Frustrating spins 1/2 on a 10-site fragment of the face-centred cubic lattice

All 10 sites have spin s = 1/2. H = Σ J Sᵢ·Sⱼ over 22 bonds:
J = 2 on 1–4, 2–6, 4–7, 6–8
J = 1 on 3–9, 5–10, 7–9, 7–10, 8–9, 8–10
J = x on 1–3, 1–5, 1–7, 2–3, 2–5, 2–8, 3–5, 3–7, 3–8, 5–7, 5–8, 9–10
As x rises from 0, bound the first point x* at which the ground state's total spin changes.

Bounds are rounded outwards (lower ones down, upper ones up), and the intercepts and slopes of the states' lines are rounded up. Percentages come from the printed bounds.

Write H = A + xB. For x ≤ 0, Lieb–Mattis applies to the sublattices {1,2,3,5,7,8} and {4,6,9,10}, of spins 6×1/2 = 3 and 4×1/2 = 2, so S = 1. Let E be the lowest energy with S = 1, and F that of the other 5 sectors. Certified diagonalization (<0.1 s) gives, at x = 0:
S | multiplets | energy ≥ | slope ⟨B⟩ ≤
0 | 42 | −5.723 | −0.265
1 | 90 | −6.155 | 2.110
2 | 75 | −4.823 | 2.336
3 | 35 | −3.186 | 2.059
4 | 9 | 0.030 | 2.523
The one sector left out has energy ≥ 3.499.

Split B into solvable pieces, with S(…) summing spins:
  (1/4) S(3,5)·S(1,2,7,8) ≥ −(1/4)×1×(2 + 1) = −3/4
  (1/4) S(1,3,5,7)² ≥ 0; likewise S(2,3,5,8)²
  (1/8) S(1,3,7)² ≥ (1/8)×(1/2)×(3/2) = 3/32; likewise S(1,5,7)², S(2,3,8)² and S(2,5,8)²
  S₉·S₁₀ ≥ −(1/2)×(1/2 + 1) = −3/4
Pairs in several pieces get their full J: 1/2 + 2×1/4 = 1 on 1–3, 1–7, 3–7; 2×1/2 = 1 on 3–5 (and pairs equivalent by symmetry). Subtract the squares' s(s+1) terms, (7/2)×(3/4) = 21/8. So B ≥ −3/4 + 4×3/32 − 3/4 − 21/8 = −15/4. By Weyl, F ≥ −5.723 − 3.75x while E's state at x = 0 gives E ≤ −6.154 + 2.11x, so x* ≥ 0.431/5.86 ≥ 0.0735.

E and F are concave, so they lie above their chords and below their states' lines ⟨A⟩ + x⟨B⟩. The spin holds while one of E's lines is under F's chords, and has changed once one of F's lines is under E's chords. A coarse scan first finds the spin changed at x = 0.5, so start there.
x = 0.5: E ≥ −5.433 with line −5.523 + 0.182x, and F ≥ −5.995 (S = 0) with line −5.463 − 1.063x.
  −6.154 + 2.11x minus F's chord is −0.431 at 0 and 0.896 at 0.5, so x* ≥ 0.5×0.431/1.327 ≥ 0.162.
  S = 0's line from x = 0, −5.722 − 0.265x, minus E's chord is 0.433 at 0 and −0.4215 at 0.5, so x* ≤ 0.5×0.433/0.8545 ≤ 0.254.
x = 0.2: E ≥ −5.767 with line −6.112 + 1.731x, and F ≥ −5.79 (S = 0) with line −5.704 − 0.423x.
  −6.112 + 1.731x minus F's chord is −0.389 at 0 and 0.0242 at 0.2, so x* ≥ 0.2×0.389/0.4132 ≥ 0.1882.
  −5.704 − 0.423x minus E's chord is 0.451 at 0 and −0.0216 at 0.2, so x* ≤ 0.2×0.451/0.4726 ≤ 0.1909.
x = 0.19: E ≥ −5.7835 with line −6.117 + 1.7562x, and F ≥ −5.7852 (S = 0) with line −5.7068 − 0.4122x.
  −6.117 + 1.7562x minus F's chord is −0.394 at 0 and 0.001878 at 0.19, so x* ≥ 0.19×0.394/0.395878 ≥ 0.1890.
  −5.7068 − 0.4122x minus E's chord is 0.4482 at 0 and −0.001618 at 0.19, so x* ≤ 0.19×0.4482/0.449818 ≤ 0.1894.

So 0.1890 ≤ x* ≤ 0.1894. The width is 0.21% of the lower end, and Weyl's bound reached 39% of that end. To first order in x, S = 0 would cross at (−5.723 + 6.155)/(2.11 + 0.265) ≈ 0.182. Classical spins start to cant near 0.107. Further diagonalization finds a ground state with S = 0 at x = 0.19, 0.5, 1, 1.5, 2, 3, 5 and 10.